Ground-state positivity for a compass model in a field on the complete bipartite graph of 2 + 3 sites

Each site has a spin ½ with Pauli matrices X, Y, Z, and a string is a product of these. Without a trial state, bound ⟨O⟩ from below in every ground state, for
  H = −Z₁Z₃ − X₁X₄ − Y₁Y₅ − X₂X₃ − Y₂Y₄ − Z₂Z₅ − 2Y₁ − 2Y₂ − 2Y₃ − 2Y₄ − 2Y₅
    O = Y₁Y₅

Lower bounds are rounded down. Percentages come from the rounded numbers as printed.

No operator A can lower a ground state's energy E₀, so ⟨A†[H, A]⟩ = ⟨A†(H − E₀)A⟩ ≥ 0. Write Re for the Hermitian part. Squares have nonnegative means in any state. Take
  A₁ = Z₁ + iX₁
    [H, A₁] = 2Y₁Z₃ + 2iY₁X₄ − 2iX₁Y₅ − 2Z₁Y₅ − 4iX₁ − 4Z₁
    Re(A₁†[H, A₁]) = −8 + 4Y₁Y₅ − 4Y₅ + 8Y₁ + 2Z₁Z₃ + 2X₁X₄
  A₂ = 5X₅ − 6iZ₅
    [H, A₂] = 10iY₁Z₅ − 12Y₁X₅ − 10iZ₂Y₅ + 20iZ₅ − 24X₅
    Re(A₂†[H, A₂]) = −240 + 122Y₁Y₅ − 120Y₁ + 50Z₂Z₅ + 244Y₅
  A₃ = 10 − 3Z₁Z₃ − 3X₁X₄ − 9Y₁
    A₃² = 199 − 60Z₁Z₃ − 60X₁X₄ − 180Y₁
Let W = 60Re(A₁†[H, A₁]) + Re(A₂†[H, A₂]) + 2A₃², and compare it with O term by term:
operator | coefficient in W | in 362·O
Y₁Y₅ | 60·4 + 122 = 362 | 362
Y₅ | 60·(−4) + 244 = 4 | 0
Y₁ | 60·8 − 120 + 2·(−180) = 0 | 0
Z₁Z₃ | 60·2 + 2·(−60) = 0 | 0
X₁X₄ | 60·2 + 2·(−60) = 0 | 0
Z₂Z₅ | 50 | 0
1 | 60·(−8) − 240 + 2·199 = −322 | 0
So 362·O = W + 322 − 4Y₅ − 50Z₂Z₅. As ⟨W⟩ ≥ 0 and no string's mean exceeds 1 in size, ⟨O⟩ ≥ (322 − 4 − 50)/362 = 134/181 ≥ 0.7403.

Numerically (uncertified) the mean is 0.955, of which the bound proves 78%.